Four estimates tested against bounds for a lattice exciton on a square antiprism

The bonds ⟨ij⟩ are 1–2, 1–3, 1–7, 1–8, 2–3, 2–4, 2–8, 3–4, 3–5, 4–5, 4–6, 5–6, 5–7, 6–7, 6–8, 7–8. An electron hops with amplitude −t and a hole with −t′. They have energy U on the same site and V on bonded sites. On which side of the lowest eigenvalue E₀ do the usual estimates from three moments of a state φ fall?
  (a) t = 1; t′ = 2; U = −2; V = 0; φ is built from a configuration of lowest energy
  (b) t = 1; t′ = 2; U = −3; V = 0; φ is built from a configuration of lowest energy
  (c) t = 2; t′ = 1; U = −12; V = −2; φ is built from a configuration of lowest energy

Bounds are rounded outwards (lower ones down, upper ones up), while estimates and Ritz values are rounded to the nearest. Percentages come from the rounded numbers as printed.

(a) Let ψ depend on the particles' sites, in the order named. No off-diagonal element is positive, so by Perron–Frobenius some ground state is nonnegative and has every symmetry. Up to the site permutations (1 2 3 4 5 6 7 8) and (1 3)(4 8)(5 7), the amplitudes (with their weights) are ψ₁ on [1,1] (8), ψ₂ on [1,2] (16), ψ₃ on [1,3] (16), ψ₄ on [1,4] (16), ψ₅ on [1,5] (8). The weight w counts the configurations that share an amplitude. H is symmetric for the squared norm Σ wψ², and ⟨H⟩ = Σ wψ(Hψ)/Σ wψ². On the amplitudes, H acts as
  (Hψ)₁ = −2ψ₁ − 6ψ₂ − 6ψ₃
  (Hψ)₂ = −3ψ₁ − 3ψ₂ − 3ψ₃ − 3ψ₄
  (Hψ)₃ = −3ψ₁ − 3ψ₂ − 3ψ₄ − 3ψ₅
  (Hψ)₄ = −3ψ₂ − 3ψ₃ − 3ψ₄ − 3ψ₅
  (Hψ)₅ = −6ψ₃ − 6ψ₄

φ = (1, 0, 0, 0, 0) has Hφ = (−2, −3, −3, 0, 0) and H²φ = (40, 24, 15, 18, 18). Its means of H, H² and H³ are −16/8, 320/8, −2512/8, so its energy is η = −2, with variance σ² = 36 and third central moment κ = −90. In the span of φ and Hφ, the Ritz values are η + y ± √(y² + σ²) with y = κ/(2σ²), here −13/4 ± √(25/16 + 36) ≈ −9.379, 2.879, and φ's squared overlap with the lower state is p = [1 + y/√(y² + σ²)]/2 ≈ 0.398.

For any positive ψ, the lowest level is a weighted average of the entry-by-entry ratios Hψ/ψ, as the overlap of ψ with that nonnegative ground state shows. So the least ratio is a lower bound (Barta), while ⟨H⟩ is an upper bound. ψ = (54, 47, 46, 44, 44) gives Hψ = (−666, −573, −567, −543, −540), with ratios of about −12.33, −12.19, −12.33, −12.34, −12.27. The least gives E₀ ≥ −543/44 ≥ −12.3410, and ⟨H⟩ = (−287712 − 430896 − 417312 − 382272 − 190080)/(23328 + 35344 + 33856 + 30976 + 15488) ≤ −12.2904.

Hence −12.3410 ≤ E₀ ≤ −12.2904, a gap of 0.49% of the trial energy's depth below the best unsymmetrized configuration (at −2). Numerically (uncertified) E₀ ≈ −12.2907, so the lower bound has over 99% of the slack.

Set against that enclosure, the estimates from φ (with the Ritz values and p unrounded) are
  Weinstein, η − σ: −8.000, above E₀
  Temple, η − σ²/(β − η) with the upper Ritz value for β: −9.379, above E₀
  Davidson, which multiplies the lower Ritz value's gain on η by 2 − p: −13.821, below E₀
  connected moments, η − σ⁴/κ: 12.400, above E₀
Temple's formula has returned the lower Ritz value, an upper bound: it needs a β that is at most the second level. Weinstein's interval η ± σ always holds some level, but here not the lowest.

(b) Now
  (Hψ)₁ = −3ψ₁ − 6ψ₂ − 6ψ₃
  (Hψ)₂ = −3ψ₁ − 3ψ₂ − 3ψ₃ − 3ψ₄
  (Hψ)₃ = −3ψ₁ − 3ψ₂ − 3ψ₄ − 3ψ₅
  (Hψ)₄ = −3ψ₂ − 3ψ₃ − 3ψ₄ − 3ψ₅
  (Hψ)₅ = −6ψ₃ − 6ψ₄

φ = (1, 0, 0, 0, 0) has Hφ = (−3, −3, −3, 0, 0) and H²φ = (45, 27, 18, 18, 18). Its means of H, H² and H³ are −24/8, 360/8, −3240/8, so η = −3, with σ² = 36 and κ = −54. The Ritz values are −15/4 ± √(9/16 + 36) ≈ −9.797, 2.297, and p ≈ 0.438.

ψ = (60, 48, 47, 44, 44) gives Hψ = (−750, −597, −588, −549, −546), with ratios of about −12.5, −12.44, −12.51, −12.48, −12.41. The least gives E₀ ≥ −588/47 ≥ −12.5107, and ⟨H⟩ = (−360000 − 458496 − 442176 − 386496 − 192192)/(28800 + 36864 + 35344 + 30976 + 15488) ≤ −12.4726.

Hence −12.5107 ≤ E₀ ≤ −12.4726, a gap of 0.40% of the trial energy's depth below the best unsymmetrized configuration (at −3). Numerically E₀ ≈ −12.4727, so the lower bound has over 99% of the slack.

Set against that enclosure, the estimates from φ (with the Ritz values and p unrounded) are
  Weinstein: −9.000, above E₀
  Temple: −9.797, above E₀
  Davidson: −13.617, below E₀
  connected moments: 21.000, above E₀

(c) Now
  (Hψ)₁ = −12ψ₁ − 6ψ₂ − 6ψ₃
  (Hψ)₂ = −3ψ₁ − 5ψ₂ − 3ψ₃ − 3ψ₄
  (Hψ)₃ = −3ψ₁ − 3ψ₂ − 2ψ₃ − 3ψ₄ − 3ψ₅
  (Hψ)₄ = −3ψ₂ − 3ψ₃ − 3ψ₄ − 3ψ₅
  (Hψ)₅ = −6ψ₃ − 6ψ₄

φ = (1, 0, 0, 0, 0) has Hφ = (−12, −3, −3, 0, 0) and H²φ = (180, 60, 51, 18, 18). Its means of H, H² and H³ are −96/8, 1440/8, −22608/8, so η = −12, with σ² = 36 and κ = 198. The Ritz values are −37/4 ± √(121/16 + 36) ≈ −15.850, −2.650, and p ≈ 0.708.

ψ = (58, 24, 22, 13, 13) gives Hψ = (−972, −399, −368, −216, −210), with ratios of about −16.76, −16.625, −16.73, −16.62, −16.15. The least gives E₀ ≥ −486/29 ≥ −16.7587, and ⟨H⟩ = (−451008 − 153216 − 129536 − 44928 − 21840)/(26912 + 9216 + 7744 + 2704 + 1352) ≤ −16.7027.

Hence −16.7587 ≤ E₀ ≤ −16.7027, a gap of 1.2% of the trial energy's depth below the best unsymmetrized configuration (at −12). Numerically E₀ ≈ −16.7038, so the lower bound has 98% of the slack.

Set against that enclosure, the estimates from φ (with the Ritz values and p unrounded) are
  Weinstein: −18.000, below E₀
  Temple: −15.850, above E₀
  Davidson: −16.973, below E₀
  connected moments: −18.545, below E₀